Closed-walk bounds for the Γ-matrix Kitaev model on a bond-depleted checkerboard lattice, K = (3, 2, 2, 2)

Spins 3/2, each with five anticommuting Hermitian matrices Γ that square to 1, sit on an infinite checkerboard lattice with 1/6 of its bonds removed. Its 2D cell has eight sites (A1 to A8), and A5(1,−1) is A5 shifted by (1,−1) cells. Each cell's 20 bonds form four symmetry classes:
class 1, K₁ = 3: A1–A6, A1–A8, A2–A4, A2–A7, A3–A4, A3–A7, A5–A6, A5–A8 (making squares)
class 2, K₂ = 2: A1–A2, A3–A5(1,−1), A4–A6(1,0), A7–A8(0,−1) (making dimers)
class 3, K₃ = 2: A1–A5, A2–A3, A4–A7, A6–A8 (making dimers)
class 4, K₄ = 2: A1–A5(0,−1), A2–A3(−1,0), A4–A7(0,1), A6–A8(−1,0) (making dimers)
A site uses a different Γ for each of its bonds in H = Σ K ΓᵢΓⱼ. Bound the ground-state energy per site, e, without assuming a flux sector.

Bounds are rounded outwards (lower ones down, upper ones up), and any percentage after “over” down. Gaps come from the printed bounds.

Kitaev's mapping turns H into free Majorana fermions with conserved bond signs uᵢⱼ = −uⱼᵢ = ±1. For the best signs, e = −⟨|ε|⟩/2, averaged over the eigenvalues ε of Mᵢⱼ = iKuᵢⱼ. Row sums show |ε| ≤ 12. The moments μₙ = ⟨εⁿ⟩ count closed walks, and odd loops cancel against their reverses. Let w₁, w₂, w₃, w₄, w₅, w₆, w₇ be the mean product of iu around these loops, from −1 (π flux) to 1:
w₁: A1–A6–A5–A8, two squares a cell
w₂: A1–A5–A8–A6, four squares a cell
w₃: A1–A2–A3(−1,0)–A5(0,−1), two squares a cell
w₄: A1–A2–A4–A6(1,0)–A8–A6, eight hexagons a cell
w₅: A1–A2–A4–A6(1,0)–A8–A5, eight hexagons a cell
w₆: A1–A2–A4–A7(0,1)–A8–A6, eight hexagons a cell
w₇: A1–A2–A4–A7(0,1)–A8–A5, eight hexagons a cell
With ΣK² = 30 at A1,
  μ₂ = 30
  μ₄ = 1590 + 162w₁ + 144w₂ + 32w₃
  μ₆ = 98556 + 18468w₁ + 16416w₂ + 4992w₃ + 1728w₄ + 1728w₅ + 1728w₆ + 1728w₇
  μ₈ = 6613256 + 1720440w₁ + 1491840w₂ + 582656w₃ + 315648w₄ + 315648w₅ + 315648w₆ + 315648w₇ + 407232v
where −1 ≤ v ≤ 1 averages the 222 further loops a cell that 8 steps can trace.

Cauchy–Schwarz gives e ≥ −√μ₂/2 ≥ −2.7387. An even polynomial that touches t = |ε| from above at 4 and 8 uses more:
  180224 + 19200t² − 192t⁴ + t⁶ − 110592t = (t − 4)²(t − 8)²(176 + 24t + t²) ≥ 0.
Averaging gives 110592⟨|ε|⟩ ≤ 549500 − 12636w₁ − 11232w₂ − 1152w₃ + 1728w₄ + 1728w₅ + 1728w₆ + 1728w₇, which is at most 581432, at w₁ = −1, w₂ = −1, w₃ = −1, w₄ = 1, w₅ = 1, w₆ = 1 and w₇ = 1. So e ≥ −72679/27648 > −2.6288.

For a trial sector, take u = 1 along each bond as listed, but −1 on A1–A6, A2–A4 and A7–A8(0,−1), repeated in every cell. Then w₁ = −1, w₂ = −1, w₃ = −1, w₄ = 0, w₅ = 0, w₆ = 0 and w₇ = 0, and this sector has μ₄ = 1252 and μ₆ = 58680. Hölder's inequality gives e ≤ −√(μ₂³/μ₄)/2 ≤ −2.3219, and polynomials under |ε| of degree 8 and 60 give −2.5099 and −2.5700. An uncertified band sum is −2.5700.

Any even polynomial above |ε| on [0, 12] bounds e from below once every loop is given its worst flux. A linear program picks one of each degree, and Sturm's theorem checks it. The last two columns describe the uncertified optimum, and like the gap they use the loop relations.
degree | loop types | e ≥ | with loop relations | relative gap to −2.5700 | touches at t | w₁, w₂, w₃, w₄
2 | 0 | −2.7387 | −2.7387 | 6.6% | 5.5 | –
4 | 3 | −2.6837 | −2.6837 | 4.4% | 5.2, 12.0 | −1, −1, −1
6 | 7 | −2.6272 | −2.5855 | 0.60% | 3.6, 7.2 | −1, −1, −0.10, 0.10
8 | 37 | −2.6272 | −2.5812 | 0.44% | 3.4, 7.0, 12.0 | −1, −1, −0.59, 0
10 | 256 | −2.6272 | −2.5734 | 0.13% | 3.0, 6.1, 7.4 | −1, −0.98, −0.98, −0.97
Loops of types 2 and 4 merge into one of type 5, whose sign is their product. That relation requires −w₂ + w₄ + w₅ ≤ 1. Without the relations, the optimum at degree 6 has w₂ = −1, w₄ = 1 and w₅ = 1, which makes the left side 3.

The best lower bound is the table's entry for degree 10 with loop relations, from a separate polynomial that isn't printed. So −2.5734 ≤ e ≤ −2.5700. At degree 10 with the loop relations, w₁ ≥ −0.93 would force e ≥ −2.5692, so over 96% of those squares have π flux; and w₂ ≥ −0.84 would force e ≥ −2.5696, so over 92% of those squares have π flux; and w₃ ≥ 0.54 would force e ≥ −2.5698, so over 23% of those squares have π flux. The 0.0034 between the bounds is too wide for this energy argument to fix the sign of w₃. Only w₁, w₂ and w₃ were tested in this way.